Pairing of 38 active neutrons in the orbits above ²⁰⁸Pb: quasi-spin bounds

Above a frozen core, the model keeps five levels (g9/2, i11/2, j15/2, d5/2, s1/2) at ε = 0, 0.8, 1.4, 1.6, 2 MeV, with room for 5, 6, 8, 3, 1 time-reversed pairs. Of the 38 neutrons, one in i11/2 and one in j15/2 stay unpaired (seniority 2), and their fixed energy 2.2 is left out. With p_j pairs in level j, and S₊ = Σ S_j₊ creating a pair in any state,
H = 1.6 p₂ + 2.8 p₃ + 3.2 p₄ + 4 p₅ − G S₊S₋, G = 0.1 MeV.
Bound the lowest energy E in this sector.

Bounds are rounded outwards (lower ones down, upper ones up), and the terms that go into them to the safe side. Gaps come from the printed numbers, unless stated otherwise.

Blocking leaves Ω = 5, 5, 7, 3, 1 places for 18 pairs. The levels are quasi-spins 5/2, 5/2, 7/2, 3/2, 1/2, with S_j₊S_j₋ = p_j(Ω_j − p_j + 1). The Fermi sea p = (5, 5, 7, 1, 0) gives E ≤ 30.8 − 0.1·(5·1 + 5·1 + 7·1 + 1·3) = 28.8. The total quasi-spin is ≤ 21/2, so its Casimir gives S₊S₋ ≤ 18·4 = 72 and E ≥ 30.8 − 0.1·72 = 23.6. The state φ that attains 72 fills each level to 6/7, and has energy (6/7)·41.2 − 7.2 ≤ 28.115.

Schur complement. The state φ draws 18 of 21 places without replacement, so its energy variance is (18·3/20)·[114.4/21 − (41.2/21)²] ≤ 4.3161. Orthogonal to φ the quasi-spin is ≤ 19/2, so S₊S₋ ≤ 17·3 and H ≥ 30.8 − 0.1·51 = 25.7. With φ's energy rounded down, the lower root of (28.1142 − E)(25.7 − E) = 4.3161 gives E ≥ 24.504.

Hole pairs as bosons. The full levels have Σ 2ε_jΩ_j = 41.2, and S₊S₋ = S₋S₊ + 15. Since Ω_j − p_j ≥ S_j₋S_j₊/Ω_j, Cauchy–Schwarz shows that each of the 3 missing pairs takes away at most z, for any z > 4 with G Σ Ω_j/(z − 2ε_j) ≤ 1. At z = 4.6663 that sum is 0.1·(5/4.6663 + 5/3.0663 + 7/1.8663 + 3/1.4663 + 1/0.6663) < 1, so E ≥ 41.2 − 1.5 − 3·4.6663 ≥ 25.701.

Two-level pieces. Write H as a sum of four pieces, each with one step of the spectrum and a share of G, so that E is at least the sum of their minima. With q pairs above level k, a piece is tridiagonal in q, for two quasi-spins that Perron–Frobenius makes maximal.
k | piece | quasi-spins | q | lowest ≥
1 | 1.6 q − 0.012 S₊S₋ | 5/2, 8 | 13 to 16 | 20.0981
2 | 1.2 q − 0.043 S₊S₋ | 5, 11/2 | 8 to 11 | 7.3859
3 | 0.4 q − 0.022 S₊S₋ | 17/2, 2 | 1 to 4 | −0.4213
4 | 0.8 q − 0.023 S₊S₋ | 10, 1/2 | 0 to 1 | −1.2980
Piece 1 has diagonal (20.116, 21.8, 23.532, 25.312) and off-diagonal −0.012·(√210, √240, 12). Shifted by −20.0981, its pivots are 0.0179, 0.0125, 0.672, 5.2 > 0.
Piece 2 has diagonal (7.794, 8.865, 10.108, 11.523) and off-diagonal −0.043·(√270, √360, √264). Shifted by −7.3859, its pivots are 0.408, 0.256, 0.120, 0.065 > 0.
Piece 4 has diagonal (−1.242, −0.787) and off-diagonal −0.023·(√54). Shifted by 1.2980, its pivots are 0.0560, 0.00089 > 0.
Summing all four, E ≥ 25.764.

Barta. No off-diagonal element of H is positive, so E is at least the least local energy Hψ/ψ of any ψ > 0. With the amplitude Π x_j^p_j on each placement of the 18 pairs, Hψ/ψ = Σ 2ε_j p_j − G[18 + (Σ p_j/x_j)(Σ (Ω_j − p_j) x_j)]. For x = 1, 0.6544, 0.3951, 0.2995, 0.169, the five lowest of the 30 fillings p and the highest are
(5, 2, 7, 3, 1): 36.4 − 0.1·(18 + 41.7072·1.9632) ≥ 26.412
(5, 5, 7, 1, 0): 30.8 − 0.1·(18 + 33.6966·0.768) ≥ 26.412
(2, 5, 7, 3, 1): 41.2 − 0.1·(18 + 43.2915·3) ≥ 26.412
(5, 5, 5, 3, 0): 31.6 − 0.1·(18 + 35.3124·0.9592) ≥ 26.412
(5, 5, 4, 3, 1): 32.8 − 0.1·(18 + 38.6985·1.1853) ≥ 26.413
(3, 5, 7, 3, 0): 37.2 − 0.1·(18 + 38.3744·2.169) ≥ 27.076
So E ≥ 26.412.

The projected BCS state (S₁₊ + 0.63 S₂₊ + 0.36 S₃₊ + 0.28 S₄₊ + 0.16 S₅₊)¹⁸|blocked⟩/18! has a squared norm of about 2.91×10⁻⁸, the t¹⁸ coefficient of (1 + t)⁵ (1 + 0.3969 t)⁵ (1 + 0.1296 t)⁷ (1 + 0.0784 t)³ (1 + 0.0256 t). It has ⟨p⟩ ≈ 4.88, 4.69, 5.79, 2.20, 0.442 and, from unrounded values, Σ 2ε_j⟨p_j⟩ ≤ 32.52867 and ⟨S₊S₋⟩ ≥ 60.14569, so E ≤ 32.52867 − 0.1·60.14569 ≤ 26.5142. Barta's least and greatest local energies Hψ/ψ for a converged ψ > 0 (30 components, 10 ms) give 26.5126 ≤ E ≤ 26.5127, with ⟨p⟩ ≈ 4.88, 4.69, 5.80, 2.20, 0.427. That upper bound is a gain of 2.2873 MeV on the sea, of which this projected state misses 0.066%.

The column G = 0.1 gives the gap from each lower bound above to 26.5127, as a share of that gain. The other two use their own gains, and retuned, unrounded bounds.
method | G = 0.025 | G = 0.1 | G = 0.4 | time
Casimir | 1064% | 127% | 24% | <1 ms
Schur | 1387% | 88% | 2.5% | <1 ms
bosons | 165% | 35% | 15% | 0.1 s
two-level pieces | 248% | 33% | 1.9% | 40 ms
Barta | 49% | 4.4% | 0.27% | 30 ms